An interlayer exciton

The carriers' planes are d = 0.2 apart, so v = 1/√(r² + 0.04). In excitonic units the relative motion in the continuum plane has H = −½∇² + V, with V = −v. Enclose E, the lowest level with angular momentum m = 0.

Bounds are rounded outwards (lower ones down, upper ones up), and coefficients so as to lower each tangent and raise the parabola. Gaps and percentages come from the printed numbers.

Near 0, v ≈ 5 − 62.5r², and far out v ≈ 1/r − 0.02/r³. Since V ≥ −1/r, the Coulomb level with no nodes, n = 1/2, gives E ≥ −1²/(2·0.5²) = −2. V is convex in 1/r, so it lies above its tangent at r = 0.37, −0.538 − 0.6808/r. Hence E ≥ −0.538 − 0.6808²/(2·0.5²) ≥ −1.465. V is concave in r², so it lies below the parabola −1.327 + 0.3578r² that touches at r = 1.1. Its frequency is ω = √0.7156, so E ≤ −1.327 + ω ≤ −0.481.

The positive function ψ = (r + 0.19)^(0.285) exp(−1.5r) has
  Hψ/ψ = V − 1.125 + 1.1775/(r + 0.19) + 0.1018875/(r + 0.19)².
Interval arithmetic shows that this exceeds −1.13 everywhere, so by Barta's theorem E does too.
Some values, each from the unrounded v:
r | r·v | V | tangent | parabola | Hψ/ψ
0.03 | 0.148 | −4.94 | −23.2 | −1.33 | 1.39
0.08 | 0.371 | −4.64 | −9.05 | −1.32 | −0.00864
0.2 | 0.707 | −3.54 | −3.94 | −1.31 | −0.971
0.4 | 0.894 | −2.24 | −2.24 | −1.27 | −1.07
0.6 | 0.949 | −1.58 | −1.67 | −1.20 | −1.05
0.8 | 0.970 | −1.21 | −1.39 | −1.10 | −1.04
1 | 0.981 | −0.981 | −1.22 | −0.969 | −1.04
2 | 0.995 | −0.498 | −0.878 | 0.104 | −1.06
4 | 0.999 | −0.250 | −0.708 | 4.40 | −1.09

Temple's E ≥ ⟨H⟩ − variance/(ρ − ⟨H⟩) needs a floor ρ under all but one level of m = 0. The tangent at r = 2.2, with n = 3/2, gives −0.0038 − 0.9878²/(2·1.5²) ≥ −0.2207. That is used as ρ. The trial φ = (1 + 2.1r)exp(−2.1r) has Hφ = (4.41 − 4.6305r)exp(−2.1r) + Vφ, so ⟨H⟩ ≈ 0.73500 − 1.73465 = −0.99965, the first term being kinetic, with variance 0.0252. Subtracting 0.0252/0.779 gives E ≥ −1.032.

Lehmann's and Ritz's bounds from (1 + αr)exp(−αr), with a geometric sequence of α chosen afresh in each row. The moments (uncertified) are Ritz's, and the variance is that of the mixture with the highest Temple bound. Gaps are relative to the binding at the best upper bound.
functions | first α | ratio | ⟨r⟩ | ⟨v⟩ | variance | lower | upper | gap/binding | seconds, given the α
1 | 2.1 | – | 0.741 | 1.73 | 0.025 | −1.032 | −0.999 | 0.033 | 0.02
2 | 1.7 | 2 | 0.834 | 1.62 | 0.0026 | −1.0163 | −1.0129 | 0.0034 | 0.02
3 | 1.7 | 2 | 0.833 | 1.62 | 0.0012 | −1.0144 | −1.0129 | 0.0015 | 0.03
5 | 0.9 | 2 | 0.838 | 1.62 | 1.7e-4 | −1.013090 | −1.012998 | 9.1e-5 | 0.04
8 | 1 | 1.5 | 0.838 | 1.62 | 5.9e-6 | −1.0130413 | −1.0130378 | 3.5e-6 | 0.06
12 | 1 | 1.3 | 0.838 | 1.62 | 2.0e-8 | −1.013038143 | −1.013038124 | 1.9e-8 | 0.08

So −1.013038143 ≤ E ≤ −1.013038124. Half of the variance comes from r < 1.3 with one function, and from r < 1.1 with 12. Relative to the binding energy, the earlier lower bounds fall short of the best upper one by 97.4% (Coulomb), 45% (tangent) and 12% (Barta).

Some low levels:
m, level | tangent | parabola | lower | upper
0, 1 | −1.465 | −0.481 | −1.0131 | −1.0130
1, 1 | −0.2207 | −0.1246 | −0.2167 | −0.2166
0, 2 | −0.2207 | −0.0554 | −0.1741 | −0.1740
2, 1 | −0.08 | −0.0554 | −0.0799 | −0.0798
1, 2 | −0.08 | −0.0311 | −0.0789 | −0.0788
0, 3 | −0.08 | −0.01998 | −0.0690 | −0.0689
So 2p lies at least 0.0425 below 2s, with which 1/r makes it degenerate. The first two s levels' upper bounds give binding energies in the ratio 5.8, against 9 for 1/r.